Heisenberg network of five spins with a staggered mode

With Pauli matrices X, Y, Z, and no cut-off on the quanta, whose energy is the unit,
H = h + a†a + gV(a + a†), g = 0.2,
h = 0.5(X₁X₂ + Y₁Y₂ + Z₁Z₂ + X₁X₄ + Y₁Y₄ + Z₁Z₄ + X₂X₃ + Y₂Y₃ + Z₂Z₃ + X₂X₄ + Y₂Y₄ + Z₂Z₄ + X₂X₅ + Y₂Y₅ + Z₂Z₅ + X₃X₄ + Y₃Y₄ + Z₃Z₄ + X₄X₅ + Y₄Y₅ + Z₄Z₅),
V = Z₁ − Z₂ + Z₃ − Z₄ + Z₅.
Enclose the lowest energy E.

Bounds, which may include a small safety margin, are rounded outwards (lower ones down, upper ones up). Gaps come from the printed numbers.

h has the lowest level −4.500. With |A|² = A†A, dropping |a + gV|² leaves h − 0.04V² ≥ −5.121, where
V² = 5 − 2(Z₁Z₂ − Z₁Z₃ + Z₁Z₄ − Z₁Z₅ + Z₂Z₃ − Z₂Z₄ + Z₂Z₅ + Z₃Z₄ − Z₃Z₅ + Z₄Z₅).
The bound ignores the commutators
C = [h, V] = 2i(X₁Y₂ − Y₁X₂ + X₁Y₄ − Y₁X₄ − X₂Y₃ + Y₂X₃ − X₂Y₅ + Y₂X₅ + X₃Y₄ − Y₃X₄ − X₄Y₅ + Y₄X₅),
D = [V, C] = −8(X₁X₂ + Y₁Y₂ + X₁X₄ + Y₁Y₄ + X₂X₃ + Y₂Y₃ + X₂X₅ + Y₂Y₅ + X₃X₄ + Y₃Y₄ + X₄X₅ + Y₄Y₅),
C†C = 48 − 8(Z₁Z₂ + Z₁Z₄ + Z₂Z₃ + Z₂Z₅ + Z₃Z₄ + Z₄Z₅) + 16(X₁X₃ + Y₁Y₃ + X₁X₅ + Y₁Y₅ + X₃X₅ + Y₃Y₅) + 24(X₂X₄ + Y₂Y₄) − 8(X₁X₂Y₃Y₄ + X₁Y₂Y₃X₄ + Y₁X₂X₃Y₄ + Y₁Y₂X₃X₄ + X₁X₂Y₄Y₅ + X₁Y₂X₄Y₅ + Y₁X₂Y₄X₅ + Y₁Y₂X₄X₅ + X₂X₃Y₄Y₅ + X₂Y₃Y₄X₅ + Y₂X₃X₄Y₅ + Y₂Y₃X₄X₅) + 16(X₁Y₂X₃Y₄ + Y₁X₂Y₃X₄ + X₁Y₂Y₄X₅ + Y₁X₂X₄Y₅ + X₂Y₃X₄Y₅ + Y₂X₃Y₄X₅).

Eigenstates have ⟨[H, Va]⟩ = ⟨(C − V)a − gV²⟩ = 0. Adding cg times this and its adjoint turns the square into |a + g(1 − c)V − gcC|², and leaves h − g²[(1 + c²)V² − c(1 − c)D + c²C†C]. Its lowest level, a lower bound on E for any c, is at least −5.040 at c = 0.05, −4.988 at 0.1, −4.965 at 0.15, −4.972 at 0.2 and −5.011 at 0.25 (near the best of eleven values tried, 20 ms in all). For c = 0.15 the operator is
h − 0.0409V² + 0.0051D − 0.0009C†C = −0.2477 + 0.4592(X₁X₂ + Y₁Y₂ + X₁X₄ + Y₁Y₄ + X₂X₃ + Y₂Y₃ + X₂X₅ + Y₂Y₅ + X₃X₄ + Y₃Y₄ + X₄X₅ + Y₄Y₅) + 0.589(Z₁Z₂ + Z₁Z₄ + Z₂Z₃ + Z₂Z₅ + Z₃Z₄ + Z₄Z₅) − 0.0144(X₁X₃ + Y₁Y₃ + X₁X₅ + Y₁Y₅ + X₃X₅ + Y₃Y₅) − 0.0818(Z₁Z₃ + Z₁Z₅ + Z₃Z₅) + 0.4784(X₂X₄ + Y₂Y₄) + 0.4182Z₂Z₄ + 0.0072(X₁X₂Y₃Y₄ + X₁Y₂Y₃X₄ + Y₁X₂X₃Y₄ + Y₁Y₂X₃X₄ + X₁X₂Y₄Y₅ + X₁Y₂X₄Y₅ + Y₁X₂Y₄X₅ + Y₁Y₂X₄X₅ + X₂X₃Y₄Y₅ + X₂Y₃Y₄X₅ + Y₂X₃X₄Y₅ + Y₂Y₃X₄X₅) − 0.0144(X₁Y₂X₃Y₄ + Y₁X₂Y₃X₄ + X₁Y₂Y₄X₅ + Y₁X₂X₄Y₅ + X₂Y₃X₄Y₅ + Y₂X₃Y₄X₅).

The adiabatic bound works with the coordinate q = (a + a†)/2 instead. The zero-point energy of an oscillator of frequency κ gives a†a ≥ (1 − κ²)q² − (1 − κ)/2, and what is left can be minimized at each q. The lowest level of h + 0.4qV is concave in q, so it lies above its chords, and its slope is at most 2 in size. At q = 0, ±0.2, …, ±1.2 it is at least −4.501, −4.705, −4.942, −5.205, −5.488, −5.789, −6.104. With κ = 0.35 the worst piece is −4.284 − 1.505q + 0.8775q² − 0.325, at q ≈ 0.858, so E ≥ −5.255. A finer and wider grid gives −5.253 at κ = 0.35, and a coherent state at q = 0.7 gives E ≤ −4.853.

Ritz gives −4.772 with 1 quantum, −4.868 with 2, −4.9053 with 4 and −4.9070767 with 8. From below, E ≥ x if every 32×32 pivot Fₙ = h + n − x − (n + 1)g²VFₙ₊₁⁻¹V is positive, where a completed square shows Fₙ ≥ n/2 for large n. With that and Ritz at 17 quanta, E is in [−4.9070772, −4.9070771] (60 ms). Relative to the shift from h's level (≈ 0.407) the gaps are 53% (square), 14% (commutator) and 85% (adiabatic).

uncertified means | h | V² | D | C†C
lowest level at c = 0 | −4.45 | 16.67 | 47.93 | 74.42
at c = 0.15 | −4.41 | 17.47 | 45.70 | 76.14
Ritz state, with ⟨a†a⟩ ≈ 0.47 | −4.34 | 17.76 | 43.98 | 83.26

As g varies, with the lower bounds on the left:
g | square | commutator (c) | adiabatic (κ) | E | coherent state
0.05 | −4.537 | −4.525 (0.2) | −4.630 (0.88) | [−4.520, −4.519] | −4.514
0.1 | −4.647 | −4.601 (0.2) | −4.787 (0.7) | [−4.583, −4.582] | −4.561
0.15 | −4.838 | −4.741 (0.15) | −4.987 (0.55) | [−4.703, −4.702] | −4.661
0.2 | −5.121 | −4.965 (0.15) | −5.253 (0.35) | [−4.908, −4.907] | −4.853
0.3 | −6.019 | −5.794 (0.15) | −6.141 (0.15) | [−5.715, −5.714] | −5.675
0.4 | −7.448 | −7.222 (0.1) | −7.627 (0.05) | [−7.164, −7.163] | −7.142